Four strictly correlated electrons in a dot of 15 squares

In the continuous plane, the density ρ is constant on unit squares, listed with their lowest corners: A (1,0) 0.2, B (2,0) 0.2, C (3,0) 0.1, D (0,1) 0.25, E (1,1) 0.15, F (2,1) 0.45, G (3,1) 0.1, H (0,2) 0.45, J (1,2) 0.4, K (2,2) 0.2, L (3,2) 0.3, M (0,3) 0.4, P (1,3) 0.2, Q (2,3) 0.35, R (3,3) 0.25. Pairs at distance d repel with w = 1/d. V is the least mean repulsion of any plan, a joint distribution of the 4 positions with density ρ.

Bounds on V are rounded outwards (lower ones down, upper ones up). Gaps come from the printed numbers.

With ∫rρ = (7.6, 9.25) and ∫r²ρ ≈ 45.167, the mean d² of a pair is at most (2/3)(45.167 − 143.323/4) ≈ 6.224, which would need a fixed centre of mass. As w is falling and convex in d², V ≥ 2.405.

A plan on cell centres becomes a continuous one, with the same distances, when all particles slide together across their cells. This one gives V ≤ 2.864:
probability | cells | d² | repulsion, rounded
0.05 | AFHQ | 2, 5, 10, 5, 4, 5 | 0.7071 + 0.4472 + 0.3162 + 0.4472 + 0.5000 + 0.4472 = 2.8649
0.15 | AJLM | 4, 8, 10, 4, 2, 10 | 0.5000 + 0.3536 + 0.3162 + 0.5000 + 0.7071 + 0.3162 = 2.6931
0.05 | BHKP | 8, 4, 10, 4, 2, 2 | 0.3536 + 0.5000 + 0.3162 + 0.5000 + 0.7071 + 0.7071 = 3.0840
0.1 | BHKR | 8, 4, 10, 4, 10, 2 | 0.3536 + 0.5000 + 0.3162 + 0.5000 + 0.3162 + 0.7071 = 2.6931
0.05 | BJLM | 5, 5, 13, 4, 2, 10 | 0.4472 + 0.4472 + 0.2774 + 0.5000 + 0.7071 + 0.3162 = 2.6951
0.05 | CDKP | 10, 5, 13, 5, 5, 2 | 0.3162 + 0.4472 + 0.2774 + 0.4472 + 0.4472 + 0.7071 = 2.6423
0.05 | CEHQ | 5, 13, 10, 2, 5, 5 | 0.4472 + 0.2774 + 0.3162 + 0.7071 + 0.4472 + 0.4472 = 2.6423
0.05 | DFJQ | 4, 2, 8, 2, 4, 2 | 0.5000 + 0.7071 + 0.3536 + 0.7071 + 0.5000 + 0.7071 = 3.4749
0.05 | DFJR | 4, 2, 13, 2, 5, 5 | 0.5000 + 0.7071 + 0.2774 + 0.7071 + 0.4472 + 0.4472 = 3.0860
0.1 | DFMQ | 4, 4, 8, 8, 4, 4 | 0.5000 + 0.5000 + 0.3536 + 0.3536 + 0.5000 + 0.5000 = 2.7072
0.1 | EGHQ | 4, 2, 5, 10, 5, 5 | 0.5000 + 0.7071 + 0.4472 + 0.3162 + 0.4472 + 0.4472 = 2.8649
0.1 | FHLP | 5, 2, 5, 9, 2, 5 | 0.4472 + 0.7071 + 0.4472 + 0.3333 + 0.7071 + 0.4472 = 3.0891
0.1 | FJMR | 2, 8, 5, 2, 5, 9 | 0.7071 + 0.3536 + 0.4472 + 0.7071 + 0.4472 + 0.3333 = 2.9955

For a lower bound, take any plan and round each coordinate up or down at random, independently and without bias, to a mesh of spacing h. That adds a variance of h²/6 on average, so if w″ ≤ κ the repulsion rises by at most κh²/6 for each pair and axis, or 2κh² in all. Lowering 1/d to (3c² − d²)/(2c³) for d < c makes κ = 2/c³. Whatever the plan, each cell's weight goes equally to its corners, giving node occupations m. So for any potential u on the nodes, the rounded plan costs at least the mesh bound, Σmu + min(repulsion − Σu), minimized over all their configurations. For h = 1 and c = 2.4, with an optimal u rounded:
y = 0, x = 1, 2, 3, 4: m = 0.05, 0.1, 0.075, 0.025; u = 0.147, 0.208, 0.153, 0
y = 1, x = 0, 1, 2, 3, 4: m = 0.0625, 0.15, 0.25, 0.2125, 0.05; u = 0.182, 0.454, 0.542, 0.447, 0.174
y = 2, x = 0, 1, 2, 3, 4: m = 0.175, 0.3125, 0.3, 0.2625, 0.1; u = 0.344, 0.637, 0.747, 0.598, 0.297
y = 3, x = 0, 1, 2, 3, 4: m = 0.2125, 0.3625, 0.2875, 0.275, 0.1375; u = 0.342, 0.6, 0.694, 0.549, 0.253
y = 4, x = 0, 1, 2, 3, 4: m = 0.1, 0.15, 0.1375, 0.15, 0.0625; u = 0.158, 0.365, 0.425, 0.295, 0.074
Rounded down, Σmu is 1.8816 and the minimum is 0.5361, with particles at (3, 0), (0, 2), (2, 3) and (3, 3).

Finer meshes, with upper bounds from sliding plans across cells of side h (the best of which stands for V in gap/V), give
h | nodes | c | mesh bound | 2κh², rounded up | V ≥ | V ≤ | gap/V | time
1 | 24 | 2.4 | 2.417 | 0.290 | 2.127 | 2.864 | 27% | 0.06 s
1/2 | 77 | 2 | 2.590 | 0.125 | 2.465 | 2.718 | 9.4% | 1 s
1/3 | 160 | 1.9 | 2.626 | 0.065 | 2.561 | 2.697 | 5.0% | 19 s

Averages over the finest plan (uncertified):
one electron in | the others' centre | nearest neighbour
A, around (1.5, 0.5) | (2.0, 2.8) | 2.1
B, around (2.5, 0.5) | (1.7, 2.9) | 2.0
C, around (3.5, 0.5) | (1.5, 2.7) | 2.2
D, around (0.5, 1.5) | (2.3, 2.7) | 1.8
E, around (1.5, 1.5) | (2.1, 2.5) | 1.8
F, around (2.5, 1.5) | (1.7, 2.7) | 1.9
G, around (3.5, 1.5) | (1.3, 2.6) | 2.0
H, around (0.5, 2.5) | (2.4, 2.2) | 1.8
J, around (1.5, 2.5) | (2.0, 2.3) | 1.7
K, around (2.5, 2.5) | (1.7, 2.1) | 1.8
L, around (3.5, 2.5) | (1.4, 2.2) | 1.9
M, around (0.5, 3.5) | (2.3, 2.0) | 1.8
P, around (1.5, 3.5) | (2.1, 2.0) | 1.8
Q, around (2.5, 3.5) | (1.7, 1.9) | 1.8
R, around (3.5, 3.5) | (1.4, 2.1) | 2.1